Bounds on the magnetization curve of the spin-1 Heisenberg antiferromagnet on a bond-depleted body-centred cubic lattice, J = (1, 1/3)

Spins 1 sit on an infinite body-centred cubic lattice with 5/12 of its bonds removed. Its 3D cell has three sites (A, B1, B2), and B1(0,−1,0) is B1 shifted by (0,−1,0) cells. Each cell's seven bonds form two symmetry classes:
class 1, J₁ = 1: A–B1, A–B1(0,−1,0), A–B1(0,0,1), A–B2, A–B2(0,1,0), A–B2(0,0,−1) (making sheets)
class 2, J₂ = 1/3: A–A(1,0,0) (making chains)
H = Σ J Sᵢ·Sⱼ − h Σ Sᶻᵢ counts each bond once, with ħ = 1. Bound the ground-state energy per site e at every h ≥ 0, and the field h* at which all spins become polarized.

Decimal bounds and ranges are rounded outwards (lower ends down, upper ends up). Gaps and the trial energy's size come from the rounded bounds.

Let c₁, c₂ be the mean of ⟨S·S⟩ over each class, and m that of ⟨Sᶻ⟩, which by site letter is m = (1/3)m(A) + (2/3)m(B). Then e = 2c₁ + (1/9)c₂ − hm. A piece with total spin T has Tᶻ ≤ T, so any rising line under its levels, plotted against T, is an operator inequality in Tᶻ. Averaged over the piece's symmetry copies, it holds for these means in any state. S₁, S₂, … are a piece's spins as listed, and a sum of spins shares its letter with its quantum number.

The bond A–B1 has levels −2, −1, 1 at T = 0, 1, 2, so c₁ ≥ max[−2, m(A) + m(B) − 2, 2m(A) + 2m(B) − 3].
The bond A–A(1,0,0) likewise gives c₂ ≥ max[−2, 2m(A) − 2, 4m(A) − 3].
(a) On the six-arm star {A, B1, B2, B1(0,−1,0), B1(0,0,1), B2(0,1,0), B2(0,0,−1)}, K = S₂+…+S₇ and T = S₁+K give S₁·K = (1/2)T(T+1) − (1/2)K(K+1) − 1. Its lowest level for each T is −2, −3, −4, −5, −6, −7, −1, 6 at T = 0, 1, 2, 3, 4, 5, 6, 7, and Tᶻ averages to m(A) + 6m(B). So
  6c₁ ≥ max[−7, 6m(A) + 36m(B) − 37, 7m(A) + 42m(B) − 43].
(b) On the square {A, A(0,1,0), B1, B2(0,1,0)} (opposite corners first), K = S₁+S₂, L = S₃+S₄ and T = K+L give K·L = (1/2)T(T+1) − (1/2)L(L+1) − (1/2)K(K+1). Its lowest level for each T is −6, −5, −3, 0, 4 at T = 0, 1, 2, 3, 4, and Tᶻ averages to 2m(A) + 2m(B). So
  4c₁ ≥ max[−6, 2m(A) + 2m(B) − 6, 4m(A) + 4m(B) − 7, 6m(A) + 6m(B) − 9, 8m(A) + 8m(B) − 12].
(c) On the eight-arm star {A, B1, B2, A(1,0,0), A(−1,0,0), B1(0,−1,0), B1(0,0,1), B2(0,1,0), B2(0,0,−1)}, K = S₂+…+S₉ and T = S₁+K give S₁·K = (1/2)T(T+1) − (1/2)K(K+1) − 1. Its lowest level for each T is −2, −3, −4, −5, −6, −7, −8, −9, −1, 8 at T = 0, 1, 2, 3, 4, 5, 6, 7, 8, 9, and Tᶻ averages to 3m(A) + 6m(B). So
  6c₁ + 2c₂ ≥ max[−9, 24m(A) + 48m(B) − 65, 27m(A) + 54m(B) − 73].

Minimizing e under these, with c₁ ≤ 1, c₂ ≤ 1, |m(A)| ≤ 1 and |m(B)| ≤ 1, gives a broken line:
h | optimal c₁, c₂ | optimal m(A), m(B) | e ≥
0 to 5 | −7/6, −1 | −3/10, 53/60 | −22/9 − (22/45)h
5 to 20/3 | −127/150, −49/25 | 1/50, 53/60 | −86/45 − (134/225)h
20/3 to 96/11 | −3/4, −53/30 | 7/60, 53/60 | −229/135 − (113/180)h
96/11 to 337/37 | −1/6, −16/15 | 7/15, 83/90 | −61/135 − (104/135)h
337/37 to 359/37 | −5/44, −1 | 1/2, 61/66 | −67/198 − (155/198)h
359/37 to 23/2 | 0, −5/7 | 4/7, 13/14 | −5/63 − (17/21)h
above 23/2 | 1, 1 | 1, 1 | 19/9 − h
As e is concave in h, and its slope is at least −1, only the corners need proof, each by a positive combination of the inequalities. For example:
  h = 0: e = (5/3)c₁ + (1/9)(3c₁ + c₂) ≥ −35/18 − 1/2 = −22/9
  h = 96/11: e = (1/9)(c₂ − 2m(A)) + (62/99)(c₁ − m(A) − 6m(B)) + (68/99)(2c₁ − 3m(A) − 3m(B)) ≥ −2/9 − 1147/297 − 34/11 = −2131/297
  h = 23/2: e = (19/15)(c₁ − 2m(A) − 2m(B)) + (1/9)(c₂ − 4m(A)) + (11/90)(6c₁ − 7m(A) − 42m(B)) ≥ −19/5 − 1/3 − 473/90 = −169/18

Trial states give upper bounds. In the cone state the spins have azimuth 0° at A, 180° at B1, 180° at B2, advancing by 180°, 0° and 0° per cell along the axes, and one polar angle θ. So e ≤ −(19/9) sin²θ + (19/9) cos²θ − h cos θ, which is least at cos θ = (9/76)h, up to 1.
State 1 has A down and the rest up: c₁ = −1, c₂ = 1 and m = 1/3, so e ≤ −17/9 − (1/3)h.
State 2 has all spins up: c₁ = 1, c₂ = 1 and m = 1, so e ≤ 19/9 − h.

The pieces are added one at a time below. Gaps are relative to 2.111, the size of the trial energy at h = 0. The last column is what the inequalities allow once e is at most the trial energy, before that is rounded.
h | e ≥ from bonds | with (a) | with (b) | with (c) | e ≤ | gap | m over its saturated value
0 | −4.223 | −2.556 | −2.556 | −2.445 | −2.111 (cone) | 16% | ≤ 0.56
2 | −4.889 | −3.667 | −3.534 | −3.423 | −2.555 (state 1) | 41% | 0.05 to 0.69
4 | −5.556 | −4.778 | −4.512 | −4.400 | −3.222 (state 1) | 56% | 0.19 to 0.83
6 | −6.223 | −5.889 | −5.489 | −5.485 | −4.242 (cone) | 59% | 0.29 to 0.94
8 | −7.556 | −7.075 | −6.719 | −6.719 | −5.900 (cone) | 39% | 0.43 to 1.00
10 | −8.889 | −8.297 | −8.175 | −8.175 | −7.888 (state 2) | 14% | 0.60 to 1.00

Above h = 23/2 the lower bound equals the polarized state's energy, so h* ≤ 23/2. The cone is lower than that state up to h = 76/9. Small tilts εu, with u = 7, −3, −3 on A, B1, B2 and reversed with each step along the first axis, do better. As Σ(uᵢ − uⱼ)² is 600 and 196 by class, they change a cell's energy by ε²/2 times hΣSᵢuᵢ² − ΣJSᵢSⱼ(uᵢ − uⱼ)² = 67h − 1996/3, which is negative for h < 1996/201. So 9.930 ≤ h* ≤ 11.500.